Ising model on the bcc lattice, with J₁, J₃, J₄, J₅ and J₆

The infinite bcc lattice consists of the integer points (x, y, z) with all three coordinates even or all odd, with metric R² = x² + y² + z². Each site has a spin σ = ±1, and H = Σ J σᵢσⱼ, counting each pair once, with couplings labelled by symmetry class.

class | R² | example | pairs per site
1 | 3 | (0,0,0) to (1,1,1) | 4
3 | 8 | (0,0,0) to (2,2,0) | 6
4 | 11 | (0,0,0) to (3,1,1) | 12
5 | 12 | (0,0,0) to (2,2,2) | 4
6 | 16 | (0,0,0) to (4,0,0) | 3

Bound the ground-state energy per site, E₀, for (J₁, J₃, J₄, J₅, J₆) = (3, 2, 1, 2, 1), (6, −2, −1, 2, −2) and (−3, 1, 1, 1, 1).

With spatial averages C = ⟨σᵢσⱼ⟩, the energy per site is E = 4J₁C₁ + 6J₃C₃ + 12J₄C₄ + 4J₅C₅ + 3J₆C₆. An inequality that holds in every state of a small cluster can be averaged over all the cluster's symmetry images. That makes it a linear constraint on these moments in any configuration, periodic or not. Below, a, b, c, … are the values on a cluster's sites, in order, and brackets give the classes of their pairs. Each step adds a constraint that the last optimum violates, and minimizes E again. The steps were picked from a wider search, with the final certificate known.

For (3, 2, 1, 2, 1), E = 12C₁ + 12C₃ + 12C₄ + 8C₅ + 3C₆. Term by term, E ≥ −47 at the moments (C₁, C₃, C₄, C₅, C₆) = (−1, −1, −1, −1, −1).
On the triangle a (1,3,−1), b (0,0,0), c (3,1,1) [ab, bc in class 4; ac in 5], ⟨(a+b+c)²⟩ = 3 + 4C₄ + 2C₅ ≥ 1, as the sum is odd, so L₁ = 1 + 2C₄ + C₅ ≥ 0. It was −2 at the last optimum; now linear programming gives E ≥ −35 at (−1, −1, 0, −1, −1).
On the triangle a (0,0,0), b (2,2,0), c (1,1,1) [ac, bc in 1; ab in 3], (a+b+c)² ≥ 1 gives L₂ = 1 + 2C₁ + C₃ ≥ 0. It was −2; now E ≥ −23 at (0, −1, 0, −1, −1).
On (2,0,0), (0,2,0), (0,0,2) [all pairs in class 3], (a+b+c)² ≥ 1 gives L₃ = 1 + 3C₃ ≥ 0. It was −2; now E ≥ −19 at (−1/3, −1/3, 0, −1, −1).
On (0,0,0), (1,1,1), (2,2,2) [ab, bc in 1; ac in 5], (a+b+c)² ≥ 1 gives L₄ = 1 + 2C₁ + C₅ ≥ 0. It was −2/3; now E ≥ −53/3 at (−1/3, −1/3, −1/3, −1/3, −1).
On (0,0,0), (4,0,0), (1,1,1) [ac in 1; bc in 4; ab in 6], (a+b+c)² ≥ 1 gives L₅ = 1 + C₁ + C₄ + C₆ ≥ 0. It was −2/3; now E ≥ −47/3 at (−1/3, −1/3, −1/3, −1/3, −1/3).
On a (−2,0,0), b (2,0,0), c (1,1,1), d (0,−2,2), e (0,2,2) [bc, ce in 1; ac, cd in 4; ad, ae, bd, be in 5; ab, de in 6], ⟨(a+b+c+d+e)²⟩ = 5 + 4C₁ + 4C₄ + 8C₅ + 4C₆ ≥ 1, so L₆ = 1 + C₁ + C₄ + 2C₅ + C₆ ≥ 0. It was −2/3; now E ≥ −29/2 at (−1/3, −1/3, −1/2, 0, −1/6).
On a (1,1,−1), b (0,0,0), c (2,2,0), d (1,−1,1), e (−1,1,1), f (2,0,2), g (0,2,2) [ab, ac, bd, be, df, eg in 1; ad, ae, bc, bf, bg, cf, cg, de, fg in 3; af, ag, cd, ce, dg, ef in 4], ⟨(a+b+c+d+e+f+g)²⟩ = 7 + 12C₁ + 18C₃ + 12C₄ ≥ 1, so L₇ = 1 + 2C₁ + 3C₃ + 2C₄ ≥ 0. It was −5/3; now E ≥ −9 at (0, −1/3, 0, −1, 1).
The certificate is E + 9 = 4L₆ + 4L₇ + (1 − C₆), in which no term is negative. From above, a search of periodic cells suggests σ = −1 only where z ≡ 0, 1 mod 4 (4-site cell, B11 order). Per cell 8 of 16, 16 of 24, 24 of 48, 16 of 16 and 0 of 12 pairs are antiparallel, which matches the optimum, so E₀ = −9.
Relative to the ordering energy (a uniformly random configuration’s energy minus this one’s), 9, the gap went 422%, 289%, 156%, 111%, 96%, 74%, 61%, 0, and dropping one constraint reopens it to 67% (L₆) or 61% (L₇). For general couplings the multipliers are J₁ − 4J₃ + 9J₄ − 2J₅ on L₁, 3J₁ − 4J₃ + 3J₄ − 2J₅ on L₄, 4J₃ + 4J₅ − 2J₁ − 6J₄ on L₆, 2J₃ on L₇ and 4J₃ + 4J₅ − 2J₁ − 6J₄ − 3J₆ on (1 − C₆). Varying J₆ alone, the proof holds for J₆ ≤ 4/3.

For (6, −2, −1, 2, −2), E = 24C₁ − 12C₃ − 12C₄ + 8C₅ − 6C₆. With L₁ to L₇, E ≥ −46 at (−1, 1, 1, 1, 1).
On the sites of L₅, (a−b+c)² ≥ 1 gives L₈ = 1 + C₁ − C₄ − C₆ ≥ 0. It was −2; now E ≥ −34 at (−1, 1, 1, 1, −1).
On (−2,0,0), (2,0,0), (0,2,0) [ac, bc in 3; ab in 6], (a+b−c)² ≥ 1 gives L₉ = 1 − 2C₃ + C₆ ≥ 0. It was −2; now E ≥ −26 at (0, 1, 0, −1, 1).
The certificate is E + 26 = 6L₄ + 12L₈ + 6L₉ + 2(1 + C₅). Take σ = −1 only where x + y + z ≡ 0, 1 mod 4 (4-site cell, B32 order). Per cell 8 of 16, 0 of 24, 24 of 48, 16 of 16 and 0 of 12 pairs are antiparallel, which matches the optimum, so E₀ = −26.
Relative to the ordering energy, 26, the gap went 77%, 31%, 0, and dropping one constraint reopens it to 14% (L₄), 77% (L₈) or 31% (L₉). For general couplings the multipliers are 2J₁ + 6J₄ on L₄, −12J₄ on L₈, 3J₆ − 12J₄ on L₉, 24J₄ − 6J₃ − 6J₆ on (1 − C₃) and 4J₅ − 2J₁ − 6J₄ on (1 + C₅). Varying J₃ alone, the proof holds for J₃ ≤ −2.

For (−3, 1, 1, 1, 1), E = −12C₁ + 6C₃ + 12C₄ + 4C₅ + 3C₆. With L₁ to L₉, E ≥ −25 at (1, −1/3, −1, 1, −1).
On the sites of L₂, (a+b−c)² ≥ 1 gives L₁₀ = 1 − 2C₁ + C₃ ≥ 0. It was −4/3; now E ≥ −79/5 at (3/5, 1/5, −1, 1, −3/5).
On (0,0,0), (3,1,1), (1,3,1) [bc in 3; ab, ac in 4], (a+b+c)² ≥ 1 gives L₁₁ = 1 + C₃ + 2C₄ ≥ 0. It was −4/5; now E ≥ −15 at (1/2, 0, −1/2, 0, −1).
On a (1,1,−1), b (0,0,0), c (2,0,0), d (0,2,0), e (2,2,0), f (1,−1,1), g (−1,1,1), k (1,1,1), l (3,1,1), m (1,3,1), o (0,0,2), p (2,0,2), r (0,2,2), s (2,2,2), t (1,1,3), add these lines, whose means follow the arrows:
  −(ab + ac + ad + ae + bf + bg + cf + cl + dg + dm + el + em + fo + fp + go + gr + lp + ls + mr + ms + ot + pt + rt + st) − 4(bk + ck + dk + ek + ko + kp + kr + ks) → −56C₁
  2(af + ag + al + am + fg + fl + ft + gm + gt + lm + lt + mt) → 24C₃
  3(ao + ap + ar + as + bl + bm + bt + cg + cm + ct + df + dl + dt + ef + eg + et + fr + fs + gp + gs + lo + lr + mo + mp) → 72C₄
  −2(bs + cr + dp + eo) → −8C₅
  2(bc + bd + bo + ce + cp + de + dr + es + op + or + ps + rs) − 4(ak + fk + gk + kl + km + kt) → 0, in a further class 2, with R² = 4
Over 2¹⁵ states the least sum is −40, so L₁₂ = 5 − 7C₁ + 3C₃ + 9C₄ − C₅ ≥ 0. It was −3; now E ≥ −225/19 at (1/2, 0, −7/38, −3/19, −1).
On (−2,0,0), (2,0,0), (0,2,2) [ac, bc in 5; ab in 6], (a+b+c)² ≥ 1 gives L₁₃ = 1 + 2C₅ + C₆ ≥ 0. It was −6/19; now E ≥ −101/9 at (1/3, −1/3, −5/27, 0, −1).
On a (−2,0,0), b (0,0,0), c (2,0,0), d (0,−2,2), e (0,2,2) [ab, bc in 2; bd, be in 3; ad, ae, cd, ce in 5; ac, de in 6], ⟨(a+b+c+d+e)²⟩ = 5 + 4C₃ + 8C₅ + 4C₆ + 4C₂ ≥ 1, so 1 + C₃ + 2C₅ + C₆ + C₂ ≥ 0. On the centred octahedron a (0,0,−2), b (0,−2,0), c (−2,0,0), d (0,0,0), e (2,0,0), f (0,2,0), g (0,0,2) [ad, bd, cd, de, df, dg in 2; ab, ac, ae, af, bc, be, bg, cf, cg, ef, eg, fg in 3; ag, bf, ce in 6], ⟨(a+b+c−d+e+f+g)²⟩ = 7 + 24C₃ + 6C₆ − 12C₂ ≥ 1, so 1 + 4C₃ + C₆ − 2C₂ ≥ 0. Adding these two with weights 2 and 1 cancels C₂ and leaves L₁₄ = 3 + 6C₃ + 4C₅ + 3C₆ ≥ 0. It was −2; now E ≥ −11 at (1/2, 0, −1/6, 0, −1).
On the sites of L₆, ⟨(a+b−c+d+e)²⟩ = 5 − 4C₁ − 4C₄ + 8C₅ + 4C₆ ≥ 1, so L₁₅ = 1 − C₁ − C₄ + 2C₅ + C₆ ≥ 0. It was −1/3; now E ≥ −21/2 at (5/16, −1/8, −5/16, −3/8, −1/4).
The certificate is E + 21/2 = (3/2)L₁₂ + (3/4)L₁₃ + (1/4)L₁₄ + (3/2)L₁₅. Take σ = −1 only at (0,0,−2), (1,1,−1), (−2,0,0), (0,0,0), (0,2,0), (2,2,0), (−1,1,1), (1,1,1), (1,3,1), (3,3,1), (−2,0,2), (0,2,2), (2,2,2), (3,1,3), (−1,3,3), (1,3,3), with periods (4,4,0), (4,0,4), (0,4,4) (32-site cell). Per cell 44 of 128, 96 of 192, 252 of 384, 64 of 128 and 96 of 96 pairs are antiparallel, and the moments are (5/16, 0, −5/16, 0, −1), so E₀ = −21/2.
Relative to the ordering energy, 21/2, the gap went 138%, 50%, 43%, 13%, 6.9%, 4.8%, 0, and dropping one constraint reopens it to 43% (L₁₂), 4.8% (L₁₄) or 4.8% (L₁₅). Dropping just L₁₃ costs nothing. The simpler choice of σ = −1 only where x + y − z ≡ 0, 1, 2, 3 mod 8 (8-site cell) has moments (1/4, 0, −1/4, 0, −1), so the certificate's nonzero term is L₁₂ = 1, and it lies (3/2)·1 = 3/2 above the lower bound.

The searches whose results were kept took 2 s.